The zero-point energy of springs on a square with a triangular roof

Each site has a position x and a momentum p = −i∂/∂x. Enclose the lowest eigenvalue E₀ of
  (a) 2H = Σ pᵢ² + x₁² + x₂² + x₃² + x₄² + 4x₅² + (x₁ − x₂)² + (x₁ − x₄)² + 4(x₁ − x₅)² + (x₂ − x₃)² + 4(x₂ − x₅)² + 2(x₃ − x₄)²
  (b) 2H = Σ pᵢ² + 3x₁² + 3x₂² + 3x₃² + 3x₄² + 3x₅² + (x₁ − x₂)² + (x₁ − x₄)² + (x₁ − x₅)² + (x₂ − x₃)² + (x₂ − x₅)² + (x₃ − x₄)²
  (c) 2H = Σ pᵢ² + 2x₁² + 2x₂² + 2x₃² + 2x₄² + 2x₅² + (x₁ − x₂)² + (x₁ − x₄)² + (x₁ − x₅)² + (x₂ − x₃)² + (x₂ − x₅)² + (x₃ − x₄)²

Bounds are rounded outwards (lower ones down, upper ones up), and the rounded matrix W has its diagonal lowered where the proof needs it. Percentages come from the rounded numbers as printed.

(a) The potential is xᵀKx/2, with K = [[7, −1, 0, −1, −4], [−1, 7, −1, 0, −4], [0, −1, 4, −2, 0], [−1, 0, −2, 4, 0], [−4, −4, 0, 0, 12]]. Dropping the springs gives E₀ ≥ 3, and a product of Gaussians gives E₀ ≤ ½Σ√Kᵢᵢ = 2 + √3 + √7 ≤ 6.3779. The exact answer is ½ tr √K, so let W be a rounded, symmetric √K. With A = ∇ + Wx and R = K − W², 2H = A†·A + ΣWᵢᵢ + xᵀRx. If R is diagonally dominant then R ⪰ 0, and ½ tr W is a lower bound. The energy of the state exp(−xᵀWx/2) exceeds that by ¼ tr(RW⁻¹), which is at most (tr R)/(4w) if W ⪰ w > 0.

Keeping only the diagonal and the bonds, take W = [[2.3, −0.3, 0, −0.2, −0.7], [−0.3, 2.3, −0.2, 0, −0.7], [0, −0.2, 1.7, −0.5, 0], [−0.2, 0, −0.5, 1.7, 0], [−0.7, −0.7, 0, 0, 3.1]].
Then R = [[1.09, −0.11, −0.16, −0.2, −0.43], [−0.11, 1.09, −0.2, −0.16, −0.43], [−0.16, −0.2, 0.82, −0.3, −0.14], [−0.2, −0.16, −0.3, 0.82, −0.14], [−0.43, −0.43, −0.14, −0.14, 1.41]], whose diagonal dominates by 0.19, 0.19, 0.02, 0.02, 0.27. So E₀ ≥ 5.55. Gershgorin's discs give w = 1, and E₀ ≤ 5.55 + 5.23/(4·1) = 6.8575, which does not improve on the earlier upper bound.

Take W = [[2.45, −0.3, −0.05, −0.25, −0.75], [−0.3, 2.45, −0.25, −0.05, −0.75], [−0.05, −0.25, 1.85, −0.55, −0.05], [−0.25, −0.05, −0.55, 1.85, −0.05], [−0.75, −0.75, −0.05, −0.05, 3.25]].
Then R = [[0.28, −0.1175, −0.035, −0.005, 0.035], [−0.1175, 0.28, −0.005, −0.035, 0.035], [−0.035, −0.005, 0.2075, 0.0075, 0.0025], [−0.005, −0.035, 0.0075, 0.2075, 0.0025], [0.035, 0.035, 0.0025, 0.0025, 0.3075]], whose diagonal dominates by 0.0875, 0.0875, 0.1575, 0.1575, 0.2325. So E₀ ≥ 5.925. Gershgorin's discs give w = 0.95, and E₀ ≤ 5.925 + 1.2825/(4·0.95) = 6.2625.

Hence 5.925 ≤ E₀ ≤ 6.2625, a gap of 10% of the upper bound on what the springs add (6.2625 − 3 = 3.2625). Numerically (uncertified) E₀ ≈ 6.0769, so the upper bound has 55% of the slack.

(b) Now K = [[6, −1, 0, −1, −1], [−1, 6, −1, 0, −1], [0, −1, 5, −1, 0], [−1, 0, −1, 5, 0], [−1, −1, 0, 0, 5]]. Without springs, E₀ ≥ 5√3/2 ≥ 4.3301, and a product of Gaussians gives E₀ ≤ ½Σ√Kᵢᵢ = 3√5/2 + √6 ≤ 5.8036.

Take W = [[2.3, −0.2, 0, −0.2, −0.2], [−0.2, 2.3, −0.2, 0, −0.2], [0, −0.2, 2.1, −0.2, 0], [−0.2, 0, −0.2, 2.1, 0], [−0.2, −0.2, 0, 0, 2.1]].
Then R = [[0.59, −0.12, −0.08, −0.12, −0.16], [−0.12, 0.59, −0.12, −0.08, −0.16], [−0.08, −0.12, 0.51, −0.16, −0.04], [−0.12, −0.08, −0.16, 0.51, −0.04], [−0.16, −0.16, −0.04, −0.04, 0.51]], whose diagonal dominates by 0.11, 0.11, 0.11, 0.11, 0.11. So E₀ ≥ 5.45. Gershgorin's discs give w = 1.7, and E₀ ≤ 5.45 + 2.71/(4·1.7) = 3977/680 ≤ 5.8486, which does not improve on the earlier upper bound.

Take W = [[2.4, −0.22, −0.02, −0.22, −0.22], [−0.22, 2.4, −0.22, −0.02, −0.22], [−0.02, −0.22, 2.18, −0.22, −0.02], [−0.22, −0.02, −0.22, 2.18, −0.02], [−0.22, −0.22, −0.02, −0.02, 2.16]].
Then R = [[0.0944, −0.0012, −0.0096, −0.0056, −0.05], [−0.0012, 0.0944, −0.0056, −0.0096, −0.05], [−0.0096, −0.0056, 0.15, −0.05, 0.0296], [−0.0056, −0.0096, −0.05, 0.15, 0.0296], [−0.05, −0.05, 0.0296, 0.0296, 0.2368]], whose diagonal dominates by 0.028, 0.028, 0.0552, 0.0552, 0.0776. So E₀ ≥ 5.66. Gershgorin's discs give w = 1.68, and E₀ ≤ 5.66 + 0.7256/(4·1.68) ≤ 5.7680.

Hence 5.66 ≤ E₀ ≤ 5.7680, a gap of 7.5% of the upper bound on what the springs add (5.768 − 4.3301 = 1.4379). Numerically E₀ ≈ 5.7390, so the lower bound has 73% of the slack.

(c) Now K = [[5, −1, 0, −1, −1], [−1, 5, −1, 0, −1], [0, −1, 4, −1, 0], [−1, 0, −1, 4, 0], [−1, −1, 0, 0, 4]]. Without springs, E₀ ≥ 5√2/2 ≥ 3.5355, and a product of Gaussians gives E₀ ≤ ½Σ√Kᵢᵢ = 3 + √5 ≤ 5.2361.

Take W = [[2, −0.2, 0, −0.2, −0.3], [−0.2, 2, −0.2, 0, −0.3], [0, −0.2, 1.8, −0.3, 0], [−0.2, 0, −0.3, 1.8, 0], [−0.3, −0.3, 0, 0, 1.8]].
Then R = [[0.83, −0.29, −0.1, −0.24, 0.08], [−0.29, 0.83, −0.24, −0.1, 0.08], [−0.1, −0.24, 0.63, 0.08, −0.06], [−0.24, −0.1, 0.08, 0.63, −0.06], [0.08, 0.08, −0.06, −0.06, 0.58]], whose diagonal dominates by 0.12, 0.12, 0.15, 0.15, 0.3. So E₀ ≥ 4.7. Gershgorin's discs give w = 1.2, and E₀ ≤ 4.7 + 3.5/(4·1.2) = 1303/240 ≤ 5.4292, which does not improve on the earlier upper bound.

Take W = [[2.15, −0.25, −0.05, −0.25, −0.25], [−0.25, 2.15, −0.25, −0.05, −0.25], [−0.05, −0.25, 1.9, −0.25, 0], [−0.25, −0.05, −0.25, 1.9, 0], [−0.25, −0.25, 0, 0, 1.9]].
Then R = [[0.1875, −0.0125, 0.0775, −0.0125, −0.05], [−0.0125, 0.1875, −0.0125, 0.0775, −0.05], [0.0775, −0.0125, 0.2625, −0.075, −0.075], [−0.0125, 0.0775, −0.075, 0.2625, −0.075], [−0.05, −0.05, −0.075, −0.075, 0.265]], whose diagonal dominates by 0.035, 0.035, 0.0225, 0.0225, 0.015. So E₀ ≥ 5. Gershgorin's discs give w = 1.35, and E₀ ≤ 5 + 1.165/(4·1.35) = 5633/1080 ≤ 5.2158.

Hence 5 ≤ E₀ ≤ 5.2158, a gap of 13% of the upper bound on what the springs add (5.2158 − 3.5355 = 1.6803). Numerically E₀ ≈ 5.1447, so the lower bound has 67% of the slack.